A four-state model of the dipole moment μ_z of PF₂⁺, bounded by hand

PF₂⁺ lies in the yz plane, with z pointing from P along the bisector of its two equal bonds. It has P–F = 1.54 Å and ∠FPF = 102°. Take the Coulomb Hamiltonian Ĥ of 8 electrons (24 more are frozen) in 8 orbitals: 2b₁² 1a₂² 5b₂² 8a₁² of Hartree–Fock (RHF) in cc-pVDZ, and the span of their 4 most occupied MP2 natural virtuals. A is the dipole moment μ_z, Σqz over all charges q, about the centre of nuclear charge (in D).

Keep only the RHF determinant Φ and the normalized parts 1a₂ 5b₂ → 3b₁ 9a₁ of ĤΦ, 8a₁ → 9a₁ of AΦ and 8a₁² → 6b₂² of ĤΦ. In that order, rounding defines a finite model. With rows separated by semicolons, the energy above Φ's, in 0.01 Eh, is
H = [0, 14, 0, 8; 14, 176, −2, 0; 0, −2, 82, 1; 8, 0, 1, 113],
and A = −3.089 + 0.1B, with
B = [0, 0, 17, 0; 0, 37, 0, 0; 17, 0, −43, 0; 0, 0, 0, −9].
Enclose ⟨B⟩ in the lowest eigenvector ψ of H, whose eigenvalue is E₀. Bounds are rounded outwards.

The bounds on s² and 2sΔ, and the second proof's energy U, are rounded up before they are used. Widths and the percentage come from the printed numbers.

Without its first row and column, H has Gershgorin discs that start at 176 − 2 = 174, 82 − 2 − 1 = 79 and 113 − 1 = 112. By interlacing, its second eigenvalue is at least β = 79. The discs of B give −60 ≤ B ≤ 37. A trial vector with mean energy U and variance σ² is within an angle of ψ whose sine s obeys s² ≤ σ²/(σ² + (β − U)²). If B has mean b and variance Δ² in it, splitting ψ along and across it gives b − 2sΔ − s²(b + 60) ≤ ⟨B⟩ ≤ b + 2sΔ + s²(37 − b).

Φ itself has U = b = 0, σ² = 14² + 8² = 260 and Δ² = 17² = 289. So s² ≤ 260/(260 + 79²) ≈ 0.0400, 2sΔ ≤ 6.81, and ⟨B⟩ lies in [−10, 9].

First-order perturbation theory gives (1, −14/176, 0/82, −8/113), and 20 times that rounds to v = (20, −2, 0, −1). Then v·v = 405, Hv = (−36, −72, 3, 47) and Bv = (0, −74, 340, 9), so U = −623/405 ≈ −1.5383, σ² = 8698/405 − U² ≈ 19.110, b = 139/405 ≈ 0.343 and Δ² = 121157/405 − b² ≈ 299.0. So s² ≤ 19.110/(19.110 + 80.538²) ≈ 0.00294, 2sΔ ≤ 1.88, and ⟨B⟩ lies in [−1.8, 2.4].

Correcting each entry but the first by its residual over H_ii − U gives (20, −2 + 75.1/177.5, −3/83.5, −1 − 45.5/114.5), and 5 times that rounds to v = (100, −8, 0, −7). Then v·v = 10113, Hv = (−168, −8, 9, 9) and Bv = (0, −296, 1700, 63), so U = −16799/10113 ≈ −1.6611292, σ² = 28450/10113 − U² ≈ 0.053860, b = 1927/10113 ≈ 0.191 and Δ² = 2981585/10113 − b² ≈ 294.8. So s² ≤ 0.053860/(0.053860 + 80.661²) ≈ 8.28×10⁻⁶, 2sΔ ≤ 0.0989, and ⟨B⟩ lies in [0.09, 0.29].

A second proof needs no gap. If H + λB − L is positive, its mean in ψ gives λ⟨B⟩ ≥ L − E₀ ≥ L − U, with U = −1.66112 from the last v. Each L is just under the lowest eigenvalue of H + λB, found numerically, at the best of 12 round λ of each sign. For λ = 0.01 and L = −1.66035 that matrix is [1.66035, 14, 0.17, 8; 14, 178.03035, −2, 0; 0.17, −2, 83.23035, 1; 8, 0, 1, 114.57035]. Eliminating from the last row up, exactly but shown rounded, leaves [1.101741, 14, 0.100174; 14, 178.03035, −2; 0.100174, −2, 83.221622], then [1.101621, 14.002407; 14.002407, 177.982286], and finally 1.101621 − 14.002407²/177.982286 ≈ 9×10⁻⁶. All pivots are positive, so ⟨B⟩ ≥ (−1.66035 + 1.66112)/0.01 = 0.077.

For λ = −0.01 and L = −1.66332 that matrix is [1.66332, 14, −0.17, 8; 14, 177.29332, −2, 0; −0.17, −2, 84.09332, 1; 8, 0, 1, 114.75332]. Eliminating from the last row up, exactly but shown rounded, leaves [1.105602, 14, −0.239715; 14, 177.29332, −2; −0.239715, −2, 84.084606], then [1.104919, 13.994298; 13.994298, 177.245749], and finally 1.104919 − 13.994298²/177.245749 ≈ 1×10⁻⁵. All pivots are positive, so ⟨B⟩ ≤ (−1.66332 + 1.66112)/(−0.01) = 0.22.

The second proof's interval is 1.4 times narrower than the first proof's best. Together they put ⟨B⟩ in [0.09, 0.22], and this model's ⟨A⟩ in [−3.08, −3.067] D. Diagonalization (uncertified) gives E₀ = −1.66148, a second eigenvalue of 81.9 against β = 79, and ⟨B⟩ = 0.149, of whose size the width is 87%. With all ¹A₁ states of these orbitals, ⟨A⟩ would be −2.93; the bounds cover neither the truncation nor the rounding.